A Landau-level droplet of four spin-polarized fermions at L = 25 with Gaussian repulsion: bounds from smaller clusters

Four spin-polarized fermions in the plane are restricted to one Landau level, with orbitals of angular momentum 0, 1, 2, … and total angular momentum L = 25, which leaves 94 states. A pair of relative angular momentum m (odd) has the energy V_m = (1/2)^m, as for a Gaussian potential in the lowest level. Bound the least interaction energy E.

Bounds are rounded outwards (lower ones down, upper ones up), the certificate's constant down, and the first term of each S(x) up. Gaps come from the printed numbers.

The energy is Σ V_m n_m, where n_m ≥ 0 is the mean number of pairs with that m, so conditions on the n_m bound it from below. The m of the 6 pairs sum to 4/2 times the part of L that isn't in the centre of mass, so Σ m n_m ≤ 4·25/2 = 50, a mean m ≤ 25/3. The optimum, on the convex hull of V_m, is n₇ = 2 and n₉ = 4, with V₇ = 1/128 and V₉ = 1/512, so E ≥ 2·(1/128) + 4·(1/512) → 0.02.

The guiding-centre structure factor at wave number √x is a mean square. Averaged over directions, that says S(x) = 2 exp(x/2) + Σ n_m L_m(x) ≥ 0, with Laguerre's L_m. With the first term rounded up, that optimum has S(0.4) ≈ 2.45 + 2·(−0.458) + 4·(−0.492) ≈ −0.4. Imposing it at 19 points up to x = 5 gives 0.04, at n₅ ≈ 0.00439, n₇ ≈ 5.23, n₁₇ ≈ 0.617 and n₁₉ ≈ 0.153 (rounded afterwards). The rounded certificate is V_m ≥ 0.0973 − 0.00586 m + 0.0532 L_m(0.4) + 0.0467 L_m(0.5) for m = 1, 3, …, 25, so E ≥ 6·0.0973 − 0.00586·50 − 0.0532·2.45 − 0.0467·2.57 ≥ 0.04.

Clusters give another bound. Let e_k(M) be the least energy of k particles with angular momentum M. Any k of the four have the same energy per pair as the whole, and a mean internal M ≤ 25(k − 1)/3, so the lower convex hull of e_k over all M ≤ 25 bounds that energy. Only M near the mean are listed, but the hull also takes in the others, bounded by diagonalization or by the hull for k − 1.
k = 3, mean M ≤ 50/3: for M = 12 to 21, e₃ ≥ 0.0885, 0.0885, 0.0885, 0.0354, 0.0354, 0.0354, 0.0145, 0.0145, 0.0145, 0.0058. The hull rests on M = 15 and 18, so E ≥ (6/3)·[(4/9)·0.0354 + (5/9)·0.0145] ≥ 0.04.

From above, the best single configuration, in the orbitals 0, 7, 8, 10, has n₁, n₃, …, n₁₅ ≈ 0.45, 1.54, 1.59, 0.63, 0.31, 0.28, 0.31, 0.53 and, from all its unrounded n_m, E ≤ 0.48. Diagonalization gives 0.004, 0.86, 1.78, 1.34, 0.70, 0.25, 0.10, 0.24 and E ≤ 0.18, with one unit of L in the centre of mass.
bound | largest matrix | E ≥ | gap/0.18 | time
pairs | 1 | 0.02 | 89% | –
pairs and S(x) | 1 | 0.04 | 78% | 4 ms
k = 3 | 37 | 0.04 | 78% | 20 ms

For L = 22 to 27, the best of these methods, rerun at each L, put E in [0.08, 0.18], [0.07, 0.18], [0.05, 0.18], [0.04, 0.18], [0.03, 0.10], [0.03, 0.10].